Handy–Bessis bounds for a linear rotor in the potential 10 cos θ − 10 cos²θ, with M = 0

A linear rigid rotor at an angle θ to a field has H = J² + V, with V = 10 cos θ − 10 cos²θ, in units of its rotational constant. Its angular momentum about the field is M = 0, and J is not truncated. Bound the lowest level of this sector, E₀.

Bounds, including derived ones, are rounded outwards (lower ones down, upper ones up). Widths and widening factors come from the printed numbers, and keep two significant digits.

Let z = cos θ, with a prime for d/dz. The lowest state has no node, so μₜ = ∫zᵗψ dz are the moments of a positive measure. For a test function h, (H − E)h = R with
  R = (z² − 1)h″ + 2zh′ + (−10z² + 10z − E)h.
At E = E₀, ∫Rψ dz = 0. Taking h = zᵗ gives
  −10μₜ₊₂ + 10μₜ₊₁ + [t(t + 1) − E]μₜ − t(t − 1)μₜ₋₂ = 0
With μ₀ = 1, in terms of E and μ₁,
  μ₂ = −0.1E + μ₁
  μ₃ = −0.1E + 1.2μ₁ − 0.1Eμ₁
  μ₄ = −0.2 − 0.16E + 0.01E² + 1.8μ₁ − 0.2Eμ₁
  μ₅ = −0.2 − 0.28E + 0.02E² + 2.64μ₁ − 0.44Eμ₁ + 0.01E²μ₁
  μ₆ = −0.6 − 0.46E + 0.056E² − 0.001E³ + 5.04μ₁ − 1.02Eμ₁ + 0.03E²μ₁

Their Hankel matrix must be positive, also when weighted by 1 − z². For instance,
  μ₂ − μ₁² = −0.1E + μ₁ − μ₁² ≥ 0
  μ₂μ₄ − μ₃² = 0.02E + 0.006E² − 0.001E³ − 0.2μ₁ − 0.1Eμ₁ + 0.01E²μ₁ + 0.36μ₁² + 0.04Eμ₁² − 0.01E²μ₁² ≥ 0
Where that fails, some h has R > 0, which the integral above forbids at E₀. At E = −16,
  h = z² + z + 0.46
  h′ = 2z + 1
  h″ = 2
  R = −10z⁴ + 27.4z² + 22.6z + 5.36
R is positive for −1 < z < 1. As h > 0 too, the local energy E + R/h exceeds E, and E₀ > −16 (Barta).
At E = −13.17,
  h = z⁶ + 0.6z⁴ − z³ + 0.9z² − 0.27z + 0.173
  h′ = 6z⁵ + 2.4z³ − 3z² + 1.8z − 0.27
  h″ = 30z⁴ + 7.2z² − 6z + 1.8
  R = −10z⁸ + 10z⁷ + 49.17z⁶ + 16z⁵ − 29.098z⁴ − 13.47z³ + 5.623z² + 3.6341z + 0.47841
R is positive for −1 < z < 1. Also h > 0, so E₀ > −13.17.
At E = −12.4,
  h = −z⁴ + z³ + 0.6z² + 0.7z + 0.13
  h′ = −4z³ + 3z² + 1.2z + 0.7
  h″ = −12z² + 6z + 1.2
  R = 10z⁶ − 20z⁵ − 28.4z⁴ + 23.4z³ + 28.74z² + 5.38z + 0.412
R is positive for −1 < z < 1, with minimum 0.035 at z ≈ −0.829. Here h changes sign at z ≈ −0.207. Kept only where h < 0, so that hR < 0, the test function is a trial state of energy below E, so E₀ < −12.4.
At E = −13.07,
  h = −z⁶ + z⁵ + 2z³ − 0.8z² + 0.77z − 0.088
  h′ = −6z⁵ + 5z⁴ + 6z² − 1.6z + 0.77
  h″ = −30z⁴ + 20z³ + 12z − 1.6
  R = 10z⁸ − 20z⁷ − 45.07z⁶ + 23.07z⁵ + 58z⁴ + 14.44z³ − 6.676z² − 1.2761z + 0.44984
R is positive for −1 < z < 1, with minimum 0.0087 at z ≈ −0.508. Here h changes sign at z ≈ 0.125, so E₀ < −13.07.
The table has the best bounds found as more moments are used, each with an exactly checked h. Diagonalization guides the search for E. The interval's width is relative to the first excitation energy in this sector, E₁ − E₀ ≈ 11.8.

moments up to | matrix size | E₀ | width | seconds
z² | 2 | [−20.1, 2.6] | 1.9 | 0.03
z⁴ | 3 | [−15.5, −6.1] | 0.80 | 0.03
z⁶ | 4 | [−13.53, −12.5] | 0.087 | 0.04
z⁸ | 5 | [−13.156, −13.088] | 0.0058 | 0.04
z¹⁰ | 6 | [−13.1245, −13.1213] | 2.7×10⁻⁴ | 0.05
z¹² | 7 | [−13.122965, −13.122874] | 7.7×10⁻⁶ | 0.06
z¹⁴ | 8 | [−13.1229211, −13.1229191] | 1.7×10⁻⁷ | 0.07

With moments up to z⁸: leaving out the matrix weighted by 1 − z² widens the interval to [−52.7, −11.3], by a factor of 610.

Perturbation theory about the free rotor multiplies its lowest state by 1 + h₁ + h₂ + …, with
  h₁ = (−15z + 5z²)/3
  h₂ = (−450z + 490z² − 300z³ + 45z⁴)/54
Its partial sums, of the terms as rounded, compare with the best bounds on E₀ as follows.

order | energy term | sum | (sum − nearer bound)/(E₁ − E₀)
0 and 1 | −10/3 ≈ −3.33 | −3.33 | 0.83
2 | −490/27 ≈ −18.15 | −21.48 | −0.71
3 | −63800/1701 ≈ −37.51 | −58.99 | −3.9
4 | ≈ 52.61 | −6.38 | 0.57
5 | ≈ 635.88 | 629.50 | 54

Let E* be the lowest level for M = 1. With test functions (1 − z²)^(1/2) h,
  R = (z² − 1)h″ + 4zh′ + (−10z² + 10z + 2 − E)h
  −10μₜ₊₂ + 10μₜ₊₁ + [(t + 1)(t + 2) − E]μₜ − t(t − 1)μₜ₋₂ = 0
  μ₂ = 0.2 − 0.1E + μ₁
  μ₃ = 0.2 − 0.1E + 1.6μ₁ − 0.1Eμ₁
  μ₄ = 0.24 − 0.24E + 0.01E² + 2.8μ₁ − 0.2Eμ₁
At E = −6.2,
  h = z⁶ − z⁵ + 1.2z⁴ − 2.1z³ + 2.2z² − 1.41z + 0.545
  h′ = 6z⁵ − 5z⁴ + 4.8z³ − 6.3z² + 4.4z − 1.41
  h″ = 30z⁴ − 20z³ + 14.4z² − 12.6z + 4.4
  R = −10z⁸ + 20z⁷ + 40.2z⁶ − 15.2z⁵ − 29.56z⁴ + 1.08z³ + 6.09z² + 0.848z + 0.069
R is positive for −1 < z < 1, with minimum 0.011 at z ≈ −0.631. Also h > 0, so E* > −6.2.
At E = −6.08,
  h = −z⁶ + 2z⁵ − 2z⁴ + 3.2z³ − 3.3z² + 2.32z − 0.77
  h′ = −6z⁵ + 10z⁴ − 8z³ + 9.6z² − 6.6z + 2.32
  h″ = −30z⁴ + 40z³ − 24z² + 19.2z − 6.6
  R = 10z⁸ − 30z⁷ − 22.08z⁶ + 44.16z⁵ + 22.84z⁴ − 12.744z³ − 4.764z² + 1.1256z + 0.3784
R is positive for −1 < z < 1, with minimum 0.018 at z ≈ −0.792. Here h changes sign at z ≈ 0.627, so E* < −6.08.
Moments up to z¹⁴ put E* in [−6.1373593, −6.1373576], and E* − E₀ in [6.9855598, 6.9855635].